Onsager's bound for 35 line charges in a round harmonic trap

35 classical line charges (or point vortices) move in a plane: 10 of kind A (charge q = 1, stiffness s = 1) and 25 of kind B (charge q = 1, stiffness s = 3). A pair at distance r has the energy −qq′ ln r, and the trap gives each particle qsρ²/2, where ρ is its distance from the centre. Enclose the lowest energy E₀.

Bounds are rounded outwards (lower ones down, upper ones up). Percentage gaps come from the printed bounds.

Onsager's idea is to smear each charge over a disc of radius a. By Newton's theorem that can only lower the repulsions, and it adds the self-energy q²(1/8 − ½ ln a). The result is a charged fluid, whose energy is convex in its density, so it can't lie below the fluid's equilibrium.

The fluid. A layer that encloses the charge y balances at ρ² = y/s, and adds (y/2)(1 − ln(y/s)) per unit charge, whose integral is y²(3/8 − ¼ ln(y/s)). Stiffer kinds lie inside, with empty gaps between them.
kind | y | ρ | energy
B | 0 to 25 | 0 to 2.887 | −96.92
A | 25 to 35 | 5 to 5.916 | −360.88
The total is −457.80.

Smearing also raises a particle's trap energy by (1/4)qsa². The two costs are least at a² = q/s, when the disc has the fluid's density, and then total q²(3/8 − ½ ln a). The table uses the unrounded a.
kind | a | cost each | cost in all
A | 1 | 0.375 | 3.75
B | 0.5774 | 0.64965 | 16.24
Subtracting 19.99 gives E₀ ≥ −477.79.

The best of 300 numerical descents gives −477.79 ≤ E₀ ≤ −476.18. Its particles lie at these ρ:
kind | fluid | crystal | 2a | median distance to the nearest particle of any kind
A | 5.00–5.92 | 10 at 5.43 | 2.00 | 3.05
B | 0.00–2.89 | 3 at 0.60, 8 at 1.38–1.56, 14 at 2.36–2.46 | 1.15 | 0.99

Overlapping discs account for 1.4% of the gap (uncertified, from unrounded values): 40 BB pairs within 1.15, the closest at 0.96. The rest is the smeared crystal's energy above the fluid's. Relative to Σq² = 35, the gap is 4.6%. Other shapes, each at its best size, do no better:
smearing | lower bound | gap
hollow rings | −479.48 | 9.4%
Gaussian clouds | −478.46 | 6.5%
discs of one radius, 0.642 | −478.69 | 7.2%